15 particles with the Coulomb repulsion 1/r in a periodic 3D cell

15 identical classical particles lie in a periodic cell of volume 15, which is a 1 : 1 : √2 box. They and their images interact by v(r) = 1/r, in a uniform neutralizing background. Enclose e₀, the least value of the energy per particle e.

Bounds, including those on the frustration, are rounded outwards (lower ones down, upper ones up). Gaps come from the printed bounds.

The edges are 2.197, 2.197, 3.107, and the wave exp(2πik·x) with indices (n₁ n₂ n₃) has k² = q/9.655, where q = 2n₁² + 2n₂² + n₃². Take Ewald's split v = s + w with s = erfc(√π r)/r, and let a hat denote the Fourier transform. Then e = b + ½ Σ s(r) + ½ Σ m ŵ(k). The first sum is over a particle's partners and images, averaged over particles, and the second over k ≠ 0, with m = |Σ exp(2πik·x)|²/225. The constant is b = [−ŝ(0) − w(0)]/2 = −1.5. Both sums are nonnegative, and a particle's own images give 3.31×10⁻⁸, so e₀ ≥ −1.5000.

A Bravais lattice fits if its reciprocal basis has integer indices with determinant ±15. The best found are:
basis | q | first three r (partners) | ½ Σ s | ½ Σ m ŵ | e, at most
(2 −1 0) (1 0 3) (1 2 0) | 10, 11, 10 | 1.004 (2), 1.036 (2), 1.066 (2) | 0.03266 | 0.03655 | −1.43079
(0 2 −1) (1 0 3) (2 −1 −1) | 9, 11, 11 | 0.983 (4), 1.135 (2), 1.269 (4) | 0.0354 | 0.0390 | −1.4256
(0 0 3) (1 2 0) (2 −1 −1) | 9, 10, 11 | 0.983 (4), 1.086 (2), 1.226 (2) | 0.03690 | 0.04135 | −1.4217
(1 1 2) (2 −1 −1) (1 1 −3) | 8, 11, 13 | 0.972 (2), 1.036 (2), 1.076 (2) | 0.03631 | 0.04392 | −1.4197
The best of 304 numerical descents is lower by 0.00393. A particle's nearest partners average 0.4 at 0.99–1.00, 1.87 at 1.01–1.03, 3.2 at 1.05–1.08, 0.53 at 1.10, 0.8 at 1.12–1.14 and 0.8 at 1.15, and its verified energy gives e₀ ≤ −1.43472.

Following Delsarte and Yudin, move a function g(x) = Σ g_k cos(2πk·x)/15 from the first sum to the second. Both stay nonnegative if g lies below s summed over images and g_k ≥ −ŵ(k), and the bound rises by [g₀ − g(0)]/2. Linear programs find g, and Taylor bounds on boxes prove the inequality. Gaps are relative to the 0.0653 between b and the upper bound. Unused waves have g_k = 0, so their ½ Σ m ŵ is dropped, which is listed for the best trial on the same scale. The relaxed (dual) optimum can give an unused wave an impossible m ≤ −0.002, and the first with k² < 5.5 is named.
q up to | waves | lower bound | gap | dropped | violated | seconds
3 | 14 | −1.4955 | 93% | 52% | m(0 0 2) = −0.69 | 0.2
6 | 36 | −1.4774 | 65% | 52% | m(1 1 2) = −0.24 | 0.2
11 | 90 | −1.4671 | 50% | 14% | m(2 0 3) = −0.073 | 0.3
22 | 228 | −1.44445 | 15% | under 0.1% | m(2 0 4) = −0.26 | 0.5
35 | 450 | −1.44360 | 14% | under 0.1% | m(3 1 4) = −0.031 | 1.6
46 | 672 | −1.44356 | 14% | under 0.1% | m(5 0 0) = −0.018 | 1.8
So −1.44356 ≤ e₀ ≤ −1.43472.

Some waves of the best certificate, with m averaged over those related by symmetry (uncertified; 0 means zero within the solvers' tolerance):
indices | number | q | k | ŵ | ŵ + g_k | m, relaxed | m, trial
(0 0 1) | 2 | 1 | 0.322 | 2.22 | 2.24 | 0 | 2×10⁻⁶
(1 0 0) | 4 | 2 | 0.455 | 0.802 | 0.803 | 0 | 8×10⁻⁶
(1 0 1) | 8 | 3 | 0.557 | 0.386 | 0.374 | 0 | 0.0001
(0 0 2) | 2 | 4 | 0.644 | 0.209 | 0.195 | 0 | 5×10⁻⁸
(1 1 0) | 4 | 4 | 0.644 | 0.209 | 0.194 | 0 | 7×10⁻⁵
(1 1 1) | 8 | 5 | 0.720 | 0.121 | 0.102 | 0 | 0.00045
(1 0 2) | 8 | 6 | 0.788 | 0.0727 | 0.0533 | 0 | 0.00054
(1 1 2) | 8 | 8 | 0.910 | 0.0284 | 0.0130 | 0 | 0.0063
(2 0 0) | 4 | 8 | 0.910 | 0.0284 | 0.0122 | 0 | 0.0051
(0 0 3) | 2 | 9 | 0.965 | 0.0183 | 0.0017 | 0 | 0.025
(2 0 1) | 8 | 9 | 0.965 | 0.0183 | 0.0057 | 0 | 0.011
(2 1 0) | 8 | 10 | 1.018 | 0.0119 | 0 | 0.026 | 0.14
(1 0 3) | 8 | 11 | 1.067 | 0.00779 | 0 | 0.10 | 0.21
(2 1 1) | 16 | 11 | 1.067 | 0.00779 | 0 | 0.11 | 0.15
(2 0 2) | 8 | 12 | 1.115 | 0.00516 | 0 | 0.72 | 0.22
(1 1 3) | 8 | 13 | 1.160 | 0.00344 | 0 | 0.083 | 0.12
(2 1 2) | 16 | 14 | 1.204 | 0.00231 | 0 | 0.034 | 0.10
(0 0 4) | 2 | 16 | 1.287 | 0.00105 | 0 | 0.61 | 0.060
(2 2 0) | 4 | 16 | 1.287 | 0.00105 | 0 | 0.67 | 0.037
(3 1 1) | 16 | 21 | 1.475 | 0.000158 | 0.00034 | 0 | 0.15
Over all waves, and from unrounded values, the trial's ½ Σ (ŵ + g_k) m is 30% of the gap, with 4% from (3 1 1), and its pairs' s − g is the rest.

The infinite bcc crystal has e = −1.44423. This cell provably frustrates it, by between 0.00067 and 0.0096 per particle.